Bounds on the magnetization curve of the spin-1 Heisenberg antiferromagnet on a bond-depleted face-centred cubic lattice, J = (1, 3/4, 1/2)

Spins 1 sit on an infinite face-centred cubic lattice with 3/8 of its bonds removed. Its 3D cell has four sites (A, B1, B2, C), and C(0,−1,0) is C shifted by (0,−1,0) cells. Each cell's 15 bonds form three symmetry classes:
class 1, J₁ = 1: B1–C, B1–C(0,−1,0), B1–C(1,−1,0), B2–C, B2–C(−1,0,0), B2–C(0,−1,0) (making sheets)
class 2, J₂ = 3/4: A–B1, A–B1(−1,0,0), A–B1(−1,1,0), A–B2(0,0,−1), A–B2(−1,0,−1), A–B2(0,−1,−1) (making sheets)
class 3, J₃ = 1/2: A–A(1,0,0), A–A(0,1,0), A–A(1,−1,0) (making sheets)
H = Σ J Sᵢ·Sⱼ − h Σ Sᶻᵢ counts each bond once, with ħ = 1. Bound the ground-state energy per site e at every h ≥ 0, and the field h* at which all spins become polarized.

Decimal bounds and ranges are rounded outwards (lower ends down, upper ends up). Gaps come from the rounded bounds.

Let c₁, c₂, c₃ be the mean of ⟨S·S⟩ over each class, and m that of ⟨Sᶻ⟩, which by site letter is m = (1/4)m(A) + (1/2)m(B) + (1/4)m(C). Then e = (3/2)c₁ + (9/8)c₂ + (3/8)c₃ − hm. A piece with total spin T has Tᶻ ≤ T, so any rising line under its levels, plotted against T, is an operator inequality in Tᶻ. Averaged over the piece's symmetry copies, it holds for these means in any state. S₁, S₂, … are a piece's spins as listed, and a sum of spins shares its letter with its quantum number.

The bond B1–C has levels −2, −1, 1 at T = 0, 1, 2, so c₁ ≥ max[−2, m(B) + m(C) − 2, 2m(B) + 2m(C) − 3].
The bond A–B1 likewise gives c₂ ≥ max[−2, m(A) + m(B) − 2, 2m(A) + 2m(B) − 3].
The bond A–A(1,0,0) likewise gives c₃ ≥ max[−2, 2m(A) − 2, 4m(A) − 3].
(a) On the triangle {A, B1, A(1,0,0)}, T = S₁+S₂+S₃ gives S₁·S₂ + S₁·S₃ + S₂·S₃ = (1/2)T(T+1) − 3. Its lowest level for each T is −3, −2, 0, 3 at T = 0, 1, 2, 3, and Tᶻ averages to 2m(A) + m(B). So
  2c₂ + c₃ ≥ max[−3, 2m(A) + m(B) − 3, 4m(A) + 2m(B) − 4, 6m(A) + 3m(B) − 6].
(b) On the square {B1, B2, C, C(0,−1,0)} (opposite corners first), K = S₁+S₂, L = S₃+S₄ and T = K+L give K·L = (1/2)T(T+1) − (1/2)L(L+1) − (1/2)K(K+1). Its lowest level for each T is −6, −5, −3, 0, 4 at T = 0, 1, 2, 3, 4, and Tᶻ averages to 2m(B) + 2m(C). So
  4c₁ ≥ max[−6, 2m(B) + 2m(C) − 6, 4m(B) + 4m(C) − 7, 6m(B) + 6m(C) − 9, 8m(B) + 8m(C) − 12].
(c) On the braced square {B1, B2(0,0,−1), A, A(1,0,0)}, K = S₁+S₂, L = S₃+S₄ and T = K+L give 2K·L + 3S₃·S₄ = T(T+1) + (1/2)L(L+1) − K(K+1) − 6. Its lowest level for each T is −9, −9, −6, 1, 11 at T = 0, 1, 2, 3, 4, and Tᶻ averages to 2m(A) + 2m(B). So
  8c₂ + 3c₃ ≥ max[−9, 6m(A) + 6m(B) − 12, 14m(A) + 14m(B) − 20, 20m(A) + 20m(B) − 29].
(d) On the six-arm star {C, B1, B2, B1(0,1,0), B2(1,0,0), B2(0,1,0), B1(−1,1,0)}, K = S₂+…+S₇ and T = S₁+K give S₁·K = (1/2)T(T+1) − (1/2)K(K+1) − 1. Its lowest level for each T is −2, −3, −4, −5, −6, −7, −1, 6 at T = 0, 1, 2, 3, 4, 5, 6, 7, and Tᶻ averages to 6m(B) + m(C). So
  6c₁ ≥ max[−7, 36m(B) + 6m(C) − 37, 42m(B) + 7m(C) − 43].

Minimizing e under these, with c₁ ≤ 1, c₂ ≤ 1, c₃ ≤ 1, |m(A)| ≤ 1, |m(B)| ≤ 1 and |m(C)| ≤ 1, gives a broken line:
h | optimal c₁, c₂, c₃ | optimal m(A), m(B), m(C) | e ≥
0 to 7/2 | −7/6, −3/2, 1 | 1/2, 0, 7/12 | −49/16 − (13/48)h
7/2 to 6 | −7/6, −1, 2/3 | 1/3, 2/3, −1/12 | −21/8 − (19/48)h
6 to 8 | −3/4, −1, 2/3 | 1/3, 2/3, 1/3 | −2 − (1/2)h
8 to 792/89 | −3/4, −1/80, 27/80 | 293/480, 53/60, 7/60 | −81/80 − (399/640)h
792/89 to 9 | −2/3, 0, 1/3 | 11/18, 8/9, 1/6 | −7/8 − (23/36)h
9 to 11 | 0, 0, 1/3 | 11/18, 8/9, 11/18 | 1/8 − (3/4)h
11 to 267/23 | 0, 5/14, 4/7 | 3/4, 13/14, 4/7 | 69/112 − (89/112)h
above 267/23 | 1, 1, 1 | 1, 1, 1 | 3 − h
As e is concave in h, and its slope is at least −1, only the corners need proof, each by a positive combination of the inequalities. For example:
  h = 0: e = (3/64)(−c₃) + (9/64)(8c₂ + 3c₃) + (3/2)c₁ ≥ −3/64 − 81/64 − 7/4 = −49/16
  h = 792/89: e = (129/712)(c₂ − 2m(A) − 2m(B)) + (15/178)(2c₂ + c₃ − 6m(A) − 3m(B)) + (129/178)(2c₁ − 3m(B) − 3m(C)) + (69/712)(8c₂ + 3c₃ − 14m(A) − 14m(B)) + (9/178)(c₁ − 6m(B) − m(C)) ≥ −387/712 − 45/89 − 1161/356 − 345/178 − 111/356 = −4671/712
  h = 267/23: e = (159/115)(c₁ − 2m(B) − 2m(C)) + (51/184)(c₂ − 2m(A) − 2m(B)) + (21/92)(2c₂ + c₃ − 6m(A) − 3m(B)) + (9/184)(8c₂ + 3c₃ − 20m(A) − 20m(B)) + (9/460)(6c₁ − 42m(B) − 7m(C)) ≥ −477/115 − 153/184 − 63/46 − 261/184 − 387/460 = −198/23

Trial states give upper bounds. In the cone state the spins have azimuth 0° at A, 180° at B1, 180° at B2, 0° at C in every cell, and one polar angle θ. So e ≤ −(9/4) sin²θ + 3 cos²θ − h cos θ, which is least at cos θ = (2/21)h, up to 1.
State 1 has A and C down and the rest up: c₁ = −1, c₂ = −1, c₃ = 1 and m = 0, so e ≤ −9/4.
State 2 has all spins up: c₁ = 1, c₂ = 1, c₃ = 1 and m = 1, so e ≤ 3 − h.

The pieces are added one at a time below. Gaps are relative to 2.250, the size of the trial energy at h = 0. The last column is what the inequalities allow once e is at most the trial energy, before that is rounded.
h | e ≥ from bonds | with (a) | with (b) | with (c) | with (d) | e ≤ | gap | m over its saturated value
0 | −6.000 | −4.875 | −4.125 | −3.563 | −3.063 | −2.250 (state 1) | 36% | ≤ 0.46
2 | −6.000 | −4.938 | −4.188 | −3.813 | −3.605 | −2.440 (cone) | 52% | ≤ 0.60
4 | −6.000 | −5.188 | −4.563 | −4.250 | −4.209 | −3.011 (cone) | 53% | ≤ 0.73
6 | −6.375 | −5.625 | −5.250 | −5.000 | −5.000 | −3.964 (cone) | 46% | 0.15 to 0.83
8 | −7.375 | −6.625 | −6.250 | −6.000 | −6.000 | −5.297 (cone) | 31% | 0.28 to 0.92
10 | −8.375 | −7.750 | −7.500 | −7.375 | −7.375 | −7.011 (cone) | 16% | 0.50 to 1.00

Above h = 267/23 the lower bound equals the polarized state's energy, so h* ≤ 267/23. The cone is lower than that state up to h = 21/2. Small tilts εu, with u = 3, −4, −4, 5 on A, B1, B2, C, do better. As Σ(uᵢ − uⱼ)² is 486, 294 and 0 by class, they change a cell's energy by ε²/2 times hΣSᵢuᵢ² − ΣJSᵢSⱼ(uᵢ − uⱼ)² = 66h − 1413/2, which is negative for h < 471/44. So 10.704 ≤ h* ≤ 11.609.